The quadrupole polarizability of a state bound exactly at threshold, in two dimensions

One particle moves in the 2D continuum with H = −½∇² + V and V = (288r² − 24)/(1 + r²)². The positive function ψ = (1 + r²)⁻¹² solves Hψ = Eψ with E = 0, and so is the ground state. For W = r² cos 2φ, bound α = 2⟨Wψ|(H − E)⁻¹|Wψ⟩/⟨ψ|ψ⟩ from both sides, using only averages in ψ. Bounds are rounded outwards. Widths are taken from the printed bounds; other table entries, intermediate steps and diagnostics use unrounded values.

As an exception, percentages come from the printed numbers.

The density ψ² has ⟨r²⟩ = 1/22, ⟨r⁴⟩ = 1/231 and ⟨r⁶⟩ = 1/1540. With u = rψ′/ψ, ⟨u²r²⟩ = 72/275, ⟨u²r⁴⟩ = 96/1925 and ⟨u²r⁶⟩ = 24/1925, and by parts ⟨2urᵏ⟩ = −(k + 2)⟨rᵏ⟩. The angular factor Y = cos 2φ has mean square 1/2, and −r²∇²Y = 4Y.

For a trial response Fψ, the energy above E is ½⟨|∇F|²⟩, so Hylleraas's principle reads α ≥ ⟨4FW − |∇F|²⟩. With F = f(r)Y this is (1/2)⟨4fr² − f′² − 4f²/r²⟩. The best multiple of r² gives Kirkwood's α ≥ (1/2)×(2/231)²/(4/11) = 1/9702 ≈ 0.0001030. Adding r⁴ gives the matrix [4/11, 4/77; 4/77, 1/77] and source v = (2/231, 1/770), so f = r²/45 + r⁴/90 and α ≥ (1/2)×(43/207900) = 43/415800 ≈ 0.00010341.

From above, take any flow J that carries the induced charge, −∇·(ψ²J) = 2ψ²W. Then ⟨4FW − |∇F|²⟩ = ⟨|J|² − |J − ∇F|²⟩, so α ≤ ⟨|J|²⟩ (Thomson's principle), with no need for a gap. For J = aY r̂ + br∇Y, any a(r) fixes 4b = 2r³ + ra′ + (1 + 2u)a, and α ≤ (1/2)⟨a² + 4b²⟩. A purely angular flow gives α ≤ (1/2)⟨r⁶⟩ = 1/3080 ≈ 0.0003247. For a = cr, the bound is (1/8)[1/385 − 2×(8/231)c + Bc²], with B = 4×(72/275) − 8×(1/22) = 188/275. At c = 50/987 it is α ≤ 961/9119880 ≈ 0.0001054. Two terms have B = [188/275, 184/1925; 184/1925, 41/1925] and the source 4v, so a = 2r/45 + 2r³/45 and α ≤ 43/415800 ≈ 0.00010342.

With n terms on each side (powers 2, 4, 6, 8, … in f, and one lower in a):
n | ms | α ≥ | α ≤ | width/α
1 | 0.6 | 0.0001030 | 0.0001054 | 2.3%
2 | 2 | 43/415800 | 43/415800 | 0

The bounds meet, so J = ∇F and α is exact. Kirkwood's value, 1/9702, is 0.33% too low. The continuum starts at E itself, so no bound that divides by a gap applies.